The saturation field of a spin-(3/2, ½) Heisenberg strip with two sites, two triangles and four squares per cell

Each cell n ∈ ℤ has spins aₙ and bₙ of lengths 3/2 and ½ (ħ = 1), and

H = H₀ − h Sᶻ_total, with H₀ = Σₙ [aₙ·bₙ + aₙ·aₙ₊₁ + bₙ·bₙ₊₁ + aₙ·bₙ₊₁ + bₙ·aₙ₊₂].

Bracket h_sat, the least h at which the polarized state is a ground state.

Upper bounds are rounded up.

The polarized state has ⟨H₀⟩ = 3 × 3/4 + 9/4 + 1/4 = 4.75 per cell. A magnon (one spin lowered by a step) of momentum k costs an eigenvalue of h + T, where the Hermitian matrix T has

T_aa = −4.5 + 3 cos k, T_bb = −5.5 + cos k, T_ab = 0.5√3 (1 + e^(ik) + e^(−2ik)).

With u = cos k, det(h + T) = h² + 4uh − 10h − 6u³ − 18u + 24. This is h(h − 6) at k = 0 and (h − 8)(h − 6) at k = π. Over all k, the largest root in h occurs at k ≈ 0.852π. Below it a magnon lowers the energy, so h_sat ≥ h₁ ≈ 8.091016.

For each spin let ν = s − Sᶻ and β = S⁺/√(2s). Then, summing the quadratic form over sites, H = const + β†(h + T)β + V, with

V = Σₙ [ν(aₙ)ν(bₙ) + ν(aₙ)ν(aₙ₊₁) + ν(bₙ)ν(bₙ₊₁) + ν(aₙ)ν(bₙ₊₁) + ν(bₙ)ν(aₙ₊₂) + (h − 4.5) ν(aₙ)(ν(aₙ) − 1)/3].

Every part is nonnegative at h₁, so h_sat = h₁ exactly.

For comparison, H is the sum of the translates of

K = (1/2) (a₁·b₁ + a₂·b₂ + a₁·a₂ + a₂·a₃) + b₁·b₂ + a₁·b₂ + b₁·a₃ − h[(1/3) (aᶻ₁ + aᶻ₂ + aᶻ₃) + (1/2) (bᶻ₁ + bᶻ₂)],

whose polarized state lies below all its states with 1, 2, 3 and 4 magnons beyond h ≈ 8.6914, 7.897, 7.108 and 6.315 respectively (no larger number needs more than the highest of these), so h_sat ≤ 8.692. Adding to K the best terms that cancel between translates gives 8.09102.

With coupling g on bₙ·aₙ₊₂, the cluster b₁…a₄ confirms each h₁ as h_sat to 0.00001:

g | h₁ | reached at
−1 | 5 + √3 ≈ 6.7321 | k = π
0.25 | (25 + √13)/4 ≈ 7.1514 | k = π
0.5 | 7.3671 | k ≈ 0.948π
1.5 | 8.9719 | k ≈ 0.833π
2 | 9.9053 | k ≈ 0.826π
3 | 11.8340 | k ≈ 0.820π